Three-index conditions on a few orbitals: ZnF⁻ at 3.7 Å, (8e, 7o)

The bond is stretched from 1.86 to 3.7 Å. H is the Coulomb Hamiltonian of 8 electrons in the 7 natural orbitals of a ¹A₁ CASSCF/cc-pVDZ solution, with 16 inner orbitals (9 a₁, 1 a₂, 3 b₁, 3 b₂) kept full. This finite model is defined by its integrals in double precision, and its lower bounds say nothing about the continuum.

Orbitals (C2v labels; outer means beyond the valence shells):
1 (a₁): F 2sσ
2 (b₁), 3 (b₂): F 2pπ
4 (a₁): F 2pσ
5 (a₁): outer F pσ
6 (b₁), 7 (b₂): outer F pπ

The determinant Φ with occupations |2222000⟩ lies at −1877.2320 hartree. E is H's lowest singlet eigenvalue, in millihartree (mEh) from there, and −E will be called the correlation energy. On which orbitals must T1 and T2′ be imposed to mend the DQG lower bound?

Energy bounds are rounded outwards (lower ones down, upper ones up). The gaps and percentages that follow come from the printed numbers.

⟨H⟩ is linear in the one- and two-electron density matrices (the moments), so its minimum under conditions that every state obeys is a lower bound, here certified in interval arithmetic. The minimizing moments are called the optimum. With annihilators a, occupations n = a†a and their total N, ⟨B†B⟩ ≥ 0 for any linear combination B of monomials aa (D), a†a† (Q) or a†a (G). For aaa (T1) or a†aa (T2), the three-electron terms cancel in ⟨B†B + BB†⟩ ≥ 0. T2′ is ⟨B†B + CC†⟩ ≥ 0, where C is of type a†aa and B adds single annihilators to it. The moments are spin-invariant, and obey the sum rules ⟨X(N − 8)⟩ = ⟨XS_z⟩ = 0 for X = 1 or a†a.

Full CI (142 ¹A₁ functions) gives a state Ψ with the leading weights |2222000⟩ 0.975, |2121110⟩ 0.0052, |2211101⟩ 0.0052, |2112011⟩ 0.0044, |2220200⟩ 0.0042, |2022020⟩ 0.0026 and occupations 2.000, 1.985, 1.985, 1.981, 0.020, 0.016, 0.016. Ψ proves E ≤ −92.1605 and is numerically exact, so a lower bound's gap to that is its own slack. DQG gives E ≥ −93.748 in 0.1 s, a gap of 1.5875 mEh, or 1.7% of the correlation energy.

Restricted to k orbitals, T1 and T2′ are matrices with one row for each operator, or k(2k² − k + 1) spin-adapted rows. The DQG optimum, with (uncertified) occupations 1.999, 1.984, 1.984, 1.980, 0.021, 0.016, 0.016, violates them by over 10⁻⁵ on 9 of the 21 pairs, 27 of the 35 triples and 35 of the 35 quadruples of orbitals. An eigenvalue is the least value of a condition's mean square over B with coefficients of norm 1. Each line below adds the conditions on one of the most violated sets to DQG, or on all sets of a size at once, as separate matrices.
orbitals | rows | lowest eigenvalue | E ≥ | DQG gap closed
{1,2} | 14 | −0.00012 | −93.717 | 2.0%
{1,3} | 14 | −0.00012 | −93.717 | 2.0%
{1,4,5} | 48 | −0.00022 | −93.591 | 9.9%
{2,6,7} | 48 | −0.00021 | −93.736 | 0.8%
{3,6,7} | 48 | −0.00021 | −93.736 | 0.8%
{2,3,6,7} | 116 | −0.00045 | −93.687 | 3.8%
{1,4,5,6} | 116 | −0.00027 | −93.581 | 11%
{1,4,5,7} | 116 | −0.00027 | −93.581 | 11%
{1,2,4,5} | 116 | −0.00024 | −93.575 | 11%
all pairs | 294 | – | −93.655 | 5.9%
all triples | 1680 | – | −93.557 | 12%
all quadruples | 4060 | – | −93.437 | 20%

Now grow the best of those quadruples, 1 [F 2sσ], 2 [F 2pπ], 4 [F 2pσ] and 5 [outer F pσ], by adding each time the orbital that exposes the lowest eigenvalue. The DQG optimum violates T1 on the set. For B = a₅↓a₅↑a₄↑ (braces are anticommutators), {B†, B} = n₄↑n₅↑n₅↓ + (1−n₄↑)(1−n₅↑)(1−n₅↓) = 1 − n₄↑ − n₅↑ − n₅↓ + n₄↑n₅↑ + n₄↑n₅↓ + n₅↑n₅↓ has the mean 0.00026 in Ψ, but −0.00010 in that optimum.
The DQG optimum violates T2′ on the set. For B = a†₁↓a₂↓a₁↑, {B†, B} = n₁↑(1−n₁↓)n₂↓ + (1−n₁↑)n₁↓(1−n₂↓) = n₁↓ − n₁↑n₁↓ + n₁↑n₂↓ − n₁↓n₂↓ has the mean 0.00003 in Ψ, but −0.00006 in that optimum. With 116 rows on {1,2,4,5} (0.2 s), E ≥ −93.575: 11% of the DQG gap is closed.

Adding orbital 3, 6 or 7 would expose an eigenvalue of −0.00013, −0.00025 or −0.00004, so 6 [outer F pπ] is next. The previous optimum violates T1 on the enlarged set. Take B₁ = a₄↑a₂↑a₁↑ and B₂ = a₆↑a₅↑a₁↑.
rounded mean of | Ψ | optimum
{B₁†, B₁} = n₁↑n₂↑n₄↑ + (1−n₁↑)(1−n₂↑)(1−n₄↑) = 1 − n₁↑ − n₂↑ − n₄↑ + n₁↑n₂↑ + n₁↑n₄↑ + n₂↑n₄↑ | 0.98339 | 0.98281
{B₂†, B₂} = n₁↑n₅↑n₆↑ + (1−n₁↑)(1−n₅↑)(1−n₆↑) | 0.00116 | 0.00092
{B₁†, B₂} = [n₁↑ + (1−n₁↑)]a†₂↑a†₄↑a₆↑a₅↑ = a†₂↑a†₄↑a₆↑a₅↑ | −0.03089 | −0.03061
In the last column the cross term's size exceeds the Cauchy–Schwarz limit √(0.98281×0.00092) = 0.03007. For B = B₁ + 29B₂, ⟨B†B + BB†⟩ = 0.98281 + 841×0.00092 − 58×0.03061 = −0.01885, against 0.16733 in Ψ.
The previous optimum violates T2′ on the enlarged set. Take B₁ = a†₆↓a₄↑a₁↑, B₂ = a†₁↓a₆↑a₄↑, B₃ = a†₁↓a₅↑a₂↑ and B₄ = a†₂↓a₅↑a₁↑, with {B₁†, B₃} = {B₂†, B₄} = 0.
rounded mean of | Ψ | optimum
{B₁†, B₁} = n₁↑n₄↑(1−n₆↓) + (1−n₁↑)(1−n₄↑)n₆↓ = n₆↓ + n₁↑n₄↑ − n₁↑n₆↓ − n₄↑n₆↓ | 0.98413 | 0.98362
{B₂†, B₂} = (1−n₁↓)n₄↑n₆↑ + n₁↓(1−n₄↑)(1−n₆↑) | 0.00858 | 0.00905
{B₃†, B₃} = (1−n₁↓)n₂↑n₅↑ + n₁↓(1−n₂↑)(1−n₅↑) | 0.00656 | 0.00692
{B₄†, B₄} = n₁↑(1−n₂↓)n₅↑ + (1−n₁↑)n₂↓(1−n₅↑) | 0.00197 | 0.00178
{B₁†, B₂} = [n₄↑ + (1−n₄↑)]a†₁↑a†₁↓a₆↓a₆↑ = a†₁↑a†₁↓a₆↓a₆↑ | −0.00824 | −0.00976
{B₁†, B₄} = [n₁↑ + (1−n₁↑)]a†₂↓a†₄↑a₆↓a₅↑ = a†₂↓a†₄↑a₆↓a₅↑ | −0.04056 | −0.04140
{B₂†, B₃} = [(1−n₁↓) + n₁↓]a†₄↑a†₆↑a₅↑a₂↑ = a†₄↑a†₆↑a₅↑a₂↑ | 0.00701 | 0.00739
{B₃†, B₄} = −[n₅↑ + (1−n₅↑)]a†₂↑a†₂↓a₁↓a₁↑ = −a†₂↑a†₂↓a₁↓a₁↑ | −0.00054 | −0.00061
For B = B₁ − 5B₂ + 7B₃ + 23B₄, the last column gives ⟨B†B + BB†⟩ = 0.98362 + 25×0.00905 + 49×0.00692 + 529×0.00178 + 10×0.00976 − 46×0.04140 − 70×0.00739 − 322×0.00061 = −0.02995, against 0.11426 in Ψ. With 230 rows on {1,2,4,5,6} (0.3 s), E ≥ −93.462: 18% of the DQG gap is closed.

Adding orbital 3 or 7 would expose an eigenvalue of −0.00011 or −0.00006, so 3 [F 2pπ] is next. The previous optimum violates T1 on the enlarged set. Take B₁ = a₂↑a₁↓a₁↑, B₂ = a₃↓a₃↑a₂↑, B₃ = a₆↓a₅↑a₄↑ and B₄ = a₆↓a₆↑a₂↑, with {B₁†, B₃} = {B₂†, B₃} = 0.
rounded mean of | Ψ | optimum
{B₁†, B₁} = n₁↑n₁↓n₂↑ + (1−n₁↑)(1−n₁↓)(1−n₂↑) = 1 − n₁↑ − n₁↓ − n₂↑ + n₁↑n₁↓ + n₁↑n₂↑ + n₁↓n₂↑ | 0.992008 | 0.991734
{B₂†, B₂} = n₂↑n₃↑n₃↓ + (1−n₂↑)(1−n₃↑)(1−n₃↓) | 0.982101 | 0.981487
{B₃†, B₃} = n₄↑n₅↑n₆↓ + (1−n₄↑)(1−n₅↑)(1−n₆↓) | 0.000329 | 0.000327
{B₄†, B₄} = n₂↑n₆↑n₆↓ + (1−n₂↑)(1−n₆↑)(1−n₆↓) | 0.000244 | 0.000140
{B₁†, B₂} = [n₂↑ + (1−n₂↑)]a†₁↑a†₁↓a₃↓a₃↑ = a†₁↑a†₁↓a₃↓a₃↑ | 0.000541 | 0.000621
{B₁†, B₄} = [n₂↑ + (1−n₂↑)]a†₁↑a†₁↓a₆↓a₆↑ = a†₁↑a†₁↓a₆↓a₆↑ | −0.008240 | −0.008987
{B₂†, B₄} = [n₂↑ + (1−n₂↑)]a†₃↑a†₃↓a₆↓a₆↑ = a†₃↑a†₃↓a₆↓a₆↑ | −0.005964 | −0.006750
{B₃†, B₄} = [n₆↓ + (1−n₆↓)]a†₄↑a†₅↑a₆↑a₂↑ = a†₄↑a†₅↑a₆↑a₂↑ | 0.000138 | 0.000114
For B = B₁ + B₂ − 32B₃ + 100B₄, the last column gives ⟨B†B + BB†⟩ = 0.991734 + 0.981487 + 1024×0.000327 + 10000×0.000140 + 2×0.000621 − 200×0.008987 − 200×0.006750 − 6400×0.000114 = −0.167689, against 1.028087 in Ψ.
The previous optimum violates T2′ on the enlarged set. For B = a†₁↓a₃↓a₁↑, {B†, B} = n₁↑(1−n₁↓)n₃↓ + (1−n₁↑)n₁↓(1−n₃↓) = n₁↓ − n₁↑n₁↓ + n₁↑n₃↓ − n₁↓n₃↓ has the mean 0.00003 in Ψ, but −0.00003 in that optimum. With 402 rows on {1,2,3,4,5,6} (0.5 s), E ≥ −93.428: 20% of the DQG gap is closed.

Orbital 7 [outer F pπ] comes last. With 644 rows on {1,2,3,4,5,6,7} (1.4 s), E ≥ −92.3239: 90% of the DQG gap is closed, and 0.1634 mEh (0.18% of the correlation energy) is left.

Leaving one orbital out loses part of the full gain, from DQG to T1 and T2′ on all orbitals:
orbital | occupation in Ψ | E ≥ | share of the full gain lost
1 [F 2sσ] | 2.000 | −93.386 | 75%
2 [F 2pπ] | 1.985 | −93.424 | 77%
3 [F 2pπ] | 1.985 | −93.424 | 77%
4 [F 2pσ] | 1.981 | −93.477 | 81%
5 [outer F pσ] | 0.020 | −93.509 | 83%
6 [outer F pπ] | 0.016 | −93.428 | 78%
7 [outer F pπ] | 0.016 | −93.428 | 78%